Vibrational levels v = 0 to 5 of ⁶Li¹⁵N⁻

The ⁴Σ⁻ state of ⁶Li¹⁵N⁻, not rotating and with electron spin ignored, is modelled in cm⁻¹ on the whole line by

H = −7.696 d²/dx² + V, V = 11150y² − 700y³ + 800y⁴ − 200y⁵, y = 1 − e⁻ˣ < 1.

Here x = 1.4(r − 1.946) for a bond length r in Å, and the reduced mass 4.2934 u gives the kinetic coefficient K = 7.696. V was fitted to CCSD(T)/def2-TZVPPD energies from 1.62 to 2.58 Å (rms error 4 cm⁻¹ about its unrounded minimum) and made to keep a single well outside that range; the rounded numbers define H.

Enclose the eigenvalues E₀ < … < E₅. Could a single Morse curve have these 6 levels? All claims are about this model, not about experiment.

Bounds, including derived ones and any figure marked "at least", are rounded outwards (lower ones down, upper ones up). Unless stated otherwise, widths and differences come from the printed numbers.

A lower bound on E₅ from a trial function needs one on E₆ first. The Morse curve M = 11050(y − 0.002)² − 3 lies under V, since V − M ≈ 2.956 + 44.2y + 100y² − 700y³ + 800y⁴ − 200y⁵ is never negative for y ≤ 1 (Sturm's theorem). Its levels, 582.0686(v + ½) − 7.696(v + ½)² − 3, are lower bounds by the min–max principle: E₀ ≥ 286.1, E₁ ≥ 852.7, E₂ ≥ 1404.0, E₃ ≥ 1939.9, E₄ ≥ 2460.4, E₅ ≥ 2965.5 and E₆ ≥ 3455.2.

As trial functions take φ_v = exp(−(37.6 − v)x − 38.3e⁻ˣ) L_v^(75.2 − 2v)(76.6e⁻ˣ), with L a Laguerre polynomial. They are the eigenfunctions of a Morse curve close to 11289(y − 0.00522)², and their mean energies ε and variances σ² are rational. Kato's inequalities, ε − σ²/(β − ε) ≤ E_v ≤ ε + σ²/(ε − α) for E_(v−1) ≤ α < ε < β ≤ E_(v+1), pass each level's best bound so far to its neighbour. Going down, the first step is 2990.259 − 620.38/(3455.2 − 2990.259) for E₅. Going up from E₀ ≤ 291.46, the first step is 861.826 + 216.8/570.366 for E₁.

v | ε | σ² | lower | upper
0 | 291.454 | 109.5 | 291.26 | 291.46
1 | 861.826 | 216.8 | 861.43 | 862.21
2 | 1416.941 | 212.7 | 1416.54 | 1417.33
3 | 1956.749 | 216.4 | 1956.33 | 1957.15
4 | 2481.202 | 326.3 | 2480.55 | 2481.83
5 | 2990.259 | 620.38 | 2988.92 | 2991.48

Lehmann's method uses all functions at once: if (H − λ)(H − 3455.2) is negative on a j-dimensional space, at least j levels lie between λ and 3455.2, and as at most 6 lie below that, E_(6−j) > λ. Take exp(−(32.6 + k)x − 38.3e⁻ˣ) for k = 0, …, N − 1, which span φ₀ to φ₅ at N = 6. With Ritz values from above, the widths, in parts per million of the fundamental (570.5 cm⁻¹), are as follows. The first row is the table above, and the others are taken before rounding. Only the first row's time includes optimizing the exponents.

functions | E₀ | E₁ | E₂ | E₃ | E₄ | E₅ | time
one each | 350 | 1400 | 1400 | 1400 | 2200 | 4500 | 500 ms
N = 6 | 0.40 | 7.3 | 50 | 170 | 490 | 2100 | 7 ms
N = 10 | <0.001 | <0.001 | 0.0028 | 0.031 | 0.24 | 1.1 | 9 ms
N = 14 | <0.001 | <0.001 | <0.001 | <0.001 | <0.001 | 0.0023 | 10 ms

Combining the same 6 functions divides the width by 880 for E₀, and by 2.1 for E₅. For v = 2, ε is provably below E_v (by 0.044), so the mean alone would have been a false upper bound. The best of these enclosures for ⁶Li¹⁵N⁻, rounded outwards, are:

v | E_v | E_v − 2E_(v−1) + E_(v−2)
0 | [291.27815, 291.27816] | –
1 | [861.81512, 861.81513] | –
2 | [1416.98504, 1416.98505] | [−15.36707, −15.36703]
3 | [1956.74809, 1956.74810] | [−15.40689, −15.40685]
4 | [2481.06881, 2481.06882] | [−15.44235, −15.44231]
5 | [2989.91582, 2989.91583] | [−15.47373, −15.47369]

A Morse spectrum has equal second differences, so these levels are not one. Extrapolating it from the lowest three gives 10E₂ − 15E₁ + 6E₀ for v = 5. That lies in [2990.29235, 2990.29266], and is too high by at least 0.37 cm⁻¹.

Gaps and ratios use the printed bounds unless stated. Intermediate decimals and uncertified values are each rounded from full precision.